Delsarte–Yudin bounds for 58 particles on the sphere S² with the soft-core repulsion 1/(1 + (r/0.8)⁶)

N = 58 classical particles lie on the unit sphere in ℝ³, and r is the chord between two. The energy E sums 1/(1 + (r/0.8)⁶) over all 1653 pairs, and E₀ is its minimum. Particles may coincide.

Bounds are rounded outwards (lower ones down, upper ones up). Gaps and the slack on the trial come from the printed bounds.

Write 1/(1 + (r/0.8)⁶) as f(t), with t = x·y = 1 − r²/2. The zonal polynomials of S² are P₁ = t, P₂ = (3t² − 1)/2, P₃ = (5t³ − 3t)/2, P₄ = (35t⁴ − 30t² + 3)/8, P₅ = (63t⁵ − 70t³ + 15t)/8, … By the addition theorem, each structure factor S_k = 1 + (1/29) Σ_pairs P_k(t) is a sum of squares. For h = Σ c_k P_k,
E = 1682 c₀ − 29 h(1) + Σ_pairs (f − h) + 29 Σ_(k≥1) c_k S_k,
so E₀ ≥ 1682 c₀ − 29 h(1) if h ≤ f and c₁, c₂, … ≥ 0. Numerically f = 0.191 + 0.413 P₁ + 0.377 P₂ + 0.197 P₃ + 0.0199 P₄ − 0.0777 P₅ − 0.0919 P₆ − 0.0587 P₇ + … The negative P₅ term rules out h = f.

Linear programs find h, and interval arithmetic proves h ≤ f. The dual optimum (uncertified) gives a particle w partners at each contact point t, and its first negative S_k shows the least degree worth trying next.
degree | t (w) with w ≥ 0.01 | f(t) | lower bound | next S_k ≤ −0.002 (k ≤ 30) | seconds
1 | −0.018 (57) | 0.03 | 49 | S₂ = −27 | 0.02
2 | −1 (14.2), 0.31 (42.8) | 0.004, 0.091 | 113 | S₃ = −30 | 0.03
3 | −0.611 (26.7), 0.468 (28), 1 (2.2) | 0.008, 0.179, 1 | 215.6 | S₄ = −14 | 0.03
4 | −1 (3.8), −0.52 (22.5), 0.385 (26.1), 1 (4.5) | 0.004, 0.009, 0.123, 1 | 231.20 | S₇ = −5.5 | 0.03
7 | −0.95 (5.2), −0.492 (21.5), 0.39 (25.7), 1 (4.5) | 0.004, 0.01, 0.126, 1 | 231.53 | S₈ = −4.4 | 0.03
9 | −0.995 (3.1), −0.696 (8.6), −0.422 (15.4), 0.392 (25.5), 1 (4.5) | 0.004, 0.007, 0.011, 0.127, 1 | 231.89 | S₁₄ = −1.6 | 0.04
14 | −1 (2.7), −0.902 (0.59), −0.687 (8.5), −0.42 (15.2), 0.392 (25.5), 1 (4.5) | 0.004, 0.005, 0.007, 0.011, 0.127, 1 | 231.89 | S₂₃ = −0.087 | 0.04
23 | −1 (2.7), −0.898 (0.59), −0.687 (8.5), −0.42 (15.2), 0.392 (25.5), 1 (4.5) | 0.004, 0.005, 0.007, 0.011, 0.127, 1 | 231.89 | – | 0.05

The best of 300 descents puts the particles on 12 sites, to within r = 0.02: 10 sites holding 5 and 2 sites holding 4. Between sites t runs from −1 to 0.48. Its S_k start 0.0079, 0.012, 0.018, 0.054, 0.24, 25, 0.063. Its verified energy gives 231.89 ≤ E₀ ≤ 233.55. Random positions average 316.43, so the correlation energy (the amount that the upper bound saves) is 82.88. Relative to the correlation energy, the gap is 223% at degree 1, 145% at 2, 22% at 3, 2.8% at 4, 2.4% at 7, 2.0% at 9, 2.0% at 14 and 2.0% at 23.

A short certificate is exactly
h = 0.15509 + 0.3279 P₁ + 0.2938 P₂ + 0.1608 P₃ + 0.0468 P₄ + 0.0075 P₇ + 0.0063 P₈ + 0.0018 P₉,
with h ≤ f proved on 25 subintervals. It has h(1) = 0.99999 against f(1) = 1, so E₀ ≥ 231.86. Its slack on the trial is 1.69. From unrounded values, the S_k supply 21.3% of that, including S₁ (4.5%), S₂ (5.9%), S₃ (4.9%) and S₄ (4.4%). The table shares out the rest, assigning the trial's pairs to the nearest local minimum of f − h.
t | P₁, P₂, P₃, P₄, P₇, P₈, P₉ | f | h | pairs | share of slack
−0.977 | −0.977, 0.932, −0.866, 0.782, −0.45, 0.325, −0.2 | 0.00422 | 0.00415 | 140 | 0.7%
−0.667 | −0.667, 0.167, 0.259, −0.427, −0.24, 0.316, −0.185 | 0.00702 | 0.00699 | 0 | 0%
−0.432 | −0.432, −0.22, 0.446, −0.172, −0.066, −0.227, 0.244 | 0.01104 | 0.01101 | 700 | 1.0%
0.392 | 0.392, −0.27, −0.437, −0.098, −0.034, −0.273, −0.172 | 0.12724 | 0.12724 | 701 | 76.9%
1 | 1, 1, 1, 1, 1, 1, 1 | 1.00000 | 0.99999 | 112 | 0.1%

The same h gives E₀ ≥ 0.077545N² − 0.499995N for every N.
N | lower | trial's sites × occupancy | upper
56 | 215.18 | 9×5 + 2×4 + 1×3 | 217.59
57 | 223.44 | 1×6 + 7×5 + 4×4 | 225.85
58 | 231.86 | 10×5 + 2×4 | 233.55
59 | 240.43 | 1×6 + 9×5 + 2×4 | 242.50
60 | 249.16 | 1×7 + 8×6 + 1×5 | 252.50

Must particles come close? If all pairs have r ≥ r₀, h ≤ f is only needed there, and degree 30 gives E ≥ 231.97 for r₀ = 0.02, E ≥ 232.41 for r₀ = 0.05 and E ≥ 234.61 for r₀ = 0.1. The last exceeds the upper bound, so every ground state has a pair with r < 0.1.